Two strictly correlated electrons in a nanocrystal of 9 cubes

In continuous space, the density ρ is constant on unit cubes, listed with their lowest corners: A (0,0,0) 0.1, B (1,0,0) 0.15, C (2,0,0) 0.3, D (0,1,0) 0.1, E (2,1,0) 0.3, F (3,1,0) 0.55, G (0,2,0) 0.05, H (1,2,1) 0.15, J (2,2,1) 0.3. Pairs at distance d repel with w = 1/d. V is the least mean repulsion of any plan, a joint distribution of the 2 positions with density ρ.

Bounds on V are rounded outwards (lower ones down, upper ones up). Gaps come from the printed numbers.

With ∫rρ = (4.75, 2.95, 1.45) and ∫r²ρ = 20.40, the mean d² of a pair is at most about 2(20.40 − 33.37/2) = 7.43, which would need a fixed centre of mass. As w is falling and convex in d², V ≥ 0.366.

A plan on cell centres becomes a continuous one, with the same distances, when all particles slide together across their cells. This one gives V ≤ 0.508:
probability | cells | d² | repulsion, rounded
0.1 | AE | 5 | 0.447
0.15 | BF | 5 | 0.447
0.15 | CF | 2 | 0.707
0.15 | CJ | 5 | 0.447
0.1 | DF | 9 | 0.333
0.05 | EG | 5 | 0.447
0.15 | EJ | 2 | 0.707
0.15 | FH | 6 | 0.408

For a lower bound, take any plan and round each coordinate up or down at random, independently and without bias, to a mesh of spacing h. That adds a variance of h²/6 on average, so if w″ ≤ κ the repulsion rises by at most κh²/6 for each pair and axis, or κh²/2 in all. Lowering 1/d to (3c² − d²)/(2c³) for d < c makes κ = 2/c³. Whatever the plan, each cell's weight goes equally to its corners, giving node occupations m. So for any potential u on the nodes, the rounded plan costs at least the mesh bound, Σmu + min(repulsion − Σu), minimized over all their configurations. For h = 1 and c = 2.5, with an optimal u rounded:
y = 0, z = 0, x = 0, 1, 2, 3: m = 0.0125, 0.03125, 0.05625, 0.0375; u = 0.015, 0.081, 0.155, 0.17
y = 1, z = 0, x = 0, 1, 2, 3, 4: m = 0.025, 0.04375, 0.09375, 0.14375, 0.06875; u = 0.049, 0.145, 0.251, 0.254, 0.17
y = 2, z = 0, x = 0, 1, 2, 3, 4: m = 0.01875, 0.01875, 0.0375, 0.10625, 0.06875; u = 0.034, 0.13, 0.237, 0.269, 0.173
y = 3, z = 0, x = 0, 1: m = 0.00625, 0.00625; u = 0, 0.066
y = 0, z = 1, x = 0, 1, 2, 3: m = 0.0125, 0.03125, 0.05625, 0.0375; u = 0.025, 0.096, 0.17, 0.185
y = 1, z = 1, x = 0, 1, 2, 3, 4: m = 0.025, 0.04375, 0.09375, 0.14375, 0.06875; u = 0.064, 0.16, 0.266, 0.298, 0.202
y = 2, z = 1, x = 0, 1, 2, 3, 4: m = 0.01875, 0.0375, 0.09375, 0.14375, 0.06875; u = 0.049, 0.145, 0.269, 0.283, 0.187
y = 3, z = 1, x = 0, 1, 2, 3: m = 0.00625, 0.025, 0.05625, 0.0375; u = 0.01, 0.086, 0.162, 0.177
y = 2, z = 2, x = 1, 2, 3: m = 0.01875, 0.05625, 0.0375; u = 0.111, 0.185, 0.187
y = 3, z = 2, x = 1, 2, 3: m = 0.01875, 0.05625, 0.0375; u = 0.066, 0.111, 0.113
Rounded down, Σmu is 0.3943 and the minimum is −0.0317, with particles at (3, 1, 0) and (1, 2, 2).

Finer meshes, with upper bounds from sliding plans across cells of side h (the best of which stands for V in gap/V), give
h | nodes | c | mesh bound | κh²/2, rounded up | V ≥ | V ≤ | gap/V | time
1 | 40 | 2.5 | 0.362 | 0.064 | 0.298 | 0.508 | 50% | 0.01 s
1/2 | 174 | 2.3 | 0.394 | 0.021 | 0.373 | 0.430 | 14% | 0.05 s
1/3 | 456 | 2.2 | 0.4030 | 0.0105 | 0.3925 | 0.4203 | 6.7% | 0.2 s
1/4 | 940 | 2.1 | 0.4073 | 0.0068 | 0.4005 | 0.4172 | 4.0% | 1 s

Averages over the finest plan (uncertified):
one electron in | its partner's position | distance
A, around (0.5, 0.5, 0.5) | (3.0, 1.7, 0.6) | 2.8
B, around (1.5, 0.5, 0.5) | (3.5, 1.8, 0.6) | 2.4
C, around (2.5, 0.5, 0.5) | (2.6, 2.4, 1.2) | 2.3
D, around (0.5, 1.5, 0.5) | (3.3, 1.4, 0.7) | 2.9
E, around (2.5, 1.5, 0.5) | (2.1, 1.5, 0.9) | 2.3
F, around (3.5, 1.5, 0.5) | (1.4, 1.4, 0.8) | 2.5
G, around (0.5, 2.5, 0.5) | (2.9, 1.2, 0.8) | 2.8
H, around (1.5, 2.5, 1.5) | (3.2, 1.2, 0.4) | 2.5
J, around (2.5, 2.5, 1.5) | (2.6, 0.7, 0.4) | 2.3